Sum-rule bounds on the polarizability of HSeP

HSeP lies in the yz plane, with z pointing from Se to P and H on the +y side. It has Se–H = 1.52 Å, Se–P = 2.11 Å and ∠HSeP = 107°. Ĥ is the Coulomb Hamiltonian of 8 electrons (42 more are frozen) in 8 orbitals: 17a′² 18a′² 6a″² 19a′² of Hartree–Fock (RHF) in aug-cc-pVDZ, and the 4 virtual combinations spanning their coupled response to an electric field along z. Its rounded integrals define a finite-basis problem, not the continuum one. Energies are in Eh, with totals counted from E(RHF) = −2741.084 Eh. The Fock levels are 17a′ −0.529 (53% on Se), 18a′ −0.432 (54% on Se), 6a″ −0.404 (85% on Se), 19a′ −0.307 (89% on P), v₁ 0.010, v₂ 0.113, v₃ 0.169 and v₄ 0.314. Percentages are uncertified weights of orbitals on atoms and, below, of vectors in excitations i → a of the RHF determinant (only the largest are listed).

ψ is the lowest of 924 ¹A′ states (in Cs). An excited state n, at ω above it, has strength s = |⟨n|Z|ψ⟩|², where Z sums the electrons' coordinates. Bound α_zz = 2Σs/ω in atomic units, from the sums m_k = Σsωᵏ, which are expectation values in ψ, and a sharp floor under ω. Bounds are rounded outwards. Widths are taken from the printed bounds; other table entries, intermediate steps and diagnostics use unrounded values.

Z takes ψ into 923 excited ¹A′ states, as 36% 18a′ → v₂, 26% 19a′ → v₃ and 24% 6a″ → v₁. The lowest (86% 19a′² → v₁²) has ω ≥ Δ = 0.180. Both ψ and Δ come from an untimed diagonalization, and are then verified. The sums are m₀ = 12.6218, m₁ = 4.52883, m₂ = 1.68610 and m₃ = 0.658421. Putting every ω at Δ gives Unsöld's α_zz ≤ 2m₀/Δ = 25.244/0.180 ≈ 141. The mean is a₁ = m₁/m₀ = 0.35881, so by convexity α_zz ≥ 25.244/0.35881 ≈ 70.3. With the variance b₁² = m₂/m₀ − a₁² ≈ 0.00484, the worst case is a 2×2 matrix with elements a₁, b₁ and a* that has one level at Δ. That needs a* = 0.180 + 0.00484/(0.35881 − 0.180) ≈ 0.2071, so α_zz ≤ 25.244/(0.35881 − 0.00484/0.2071) ≈ 75.3. From m₃ the true element is a₂ ≈ 0.5154, and 25.244/(0.35881 − 0.00484/0.5154) ≈ 72.2 is a lower bound again. In general the sums through m_2k fix k Lanczos steps, and α_zz = 2m₀/(a₁ − b₁²/(a₂ − b₂²/…)). As the derivatives of 1/ω alternate in sign, this is too low when cut off after a_k (Gauss), and too high when closed by the a* that puts a pole at Δ (Radau):
k | a_k | b_k | a* | α_zz ≥ | ≤ | width/middle
1 | 0.3588 | 0.06958 | 0.2071 | 70.3 | 75.3 | 6.9%
2 | 0.5154 | 0.3663 | 0.6151 | 72.2 | 73.7 | 2.1%
3 | 1.087 | 0.4421 | 0.5941 | 72.86 | 73.28 | 0.57%
4 | 1.388 | 0.6393 | 0.6945 | 72.98 | 73.13 | 0.21%
5 | 1.486 | 0.7451 | 0.8817 | 73.029 | 73.081 | 0.071%
6 | 1.688 | 0.8051 | 0.9839 | 73.046 | 73.067 | 0.029%

The 6 steps take 9 ms. At k = 2, Gauss puts the rounded strengths 11.03 at 0.332 and 1.59 at 0.542, and Radau 1.03 at 0.180, 11.52 at 0.371 and 0.08 at 0.939. The uncertified spectrum's main lines are 1.78 at 0.263 (75% 19a′ → v₃), 5.41 at 0.356 (62% 18a′ → v₂) and 3.20 at 0.401 (36% 6a″ 19a′ → v₁ v₂). Radau's pole at Δ gives 15% of its bound, but the real level only 1.5% of α_zz. The upper side has 44% of the unrounded slack. The oscillator strengths sum to 2m₁ = 9.06, against 8 active electrons, and Kirkwood's continuum formula 4m₀²/8 = 79.65 is no lower bound here: it exceeds the upper one.

For comparison, coupled Hartree–Fock with all electrons and all of aug-cc-pVDZ gives α_zz = 75.3 (uncertified). At a frequency ν < 0.180, 2/ω becomes 1/(ω − ν) + 1/(ω + ν). At k = 6, the ν² coefficient of α_zz lies in [699.3, 706.6], and α_zz(ν) in:
ν | k = 1 | k = 2 | k = 6
0.054 | [71.9, 78.3] | [74.1, 76.2] | [75.158, 75.207]
0.11 | [77.6, 91.3] | [80.6, 86.6] | [82.96, 83.31]
0.16 | [87.8, 156.5] | [92.8, 130.9] | [99.6, 105.9]

Changing Se–P from 2.11 Å, with new orbitals:
Se–P | Δ | m₀ | a₁ | b₁ | α_zz at k = 1 | at k = 6
1.80 Å | 0.199 | 11.19 | 0.3685 | 0.0775 | [60.7, 65.3] | [63.238, 63.249]
2.50 Å | 0.122 | 13.62 | 0.3246 | 0.0649 | [83.9, 92.4] | [86.826, 86.886]

So α_zz rises at each step from 1.80 Å to 2.50 Å.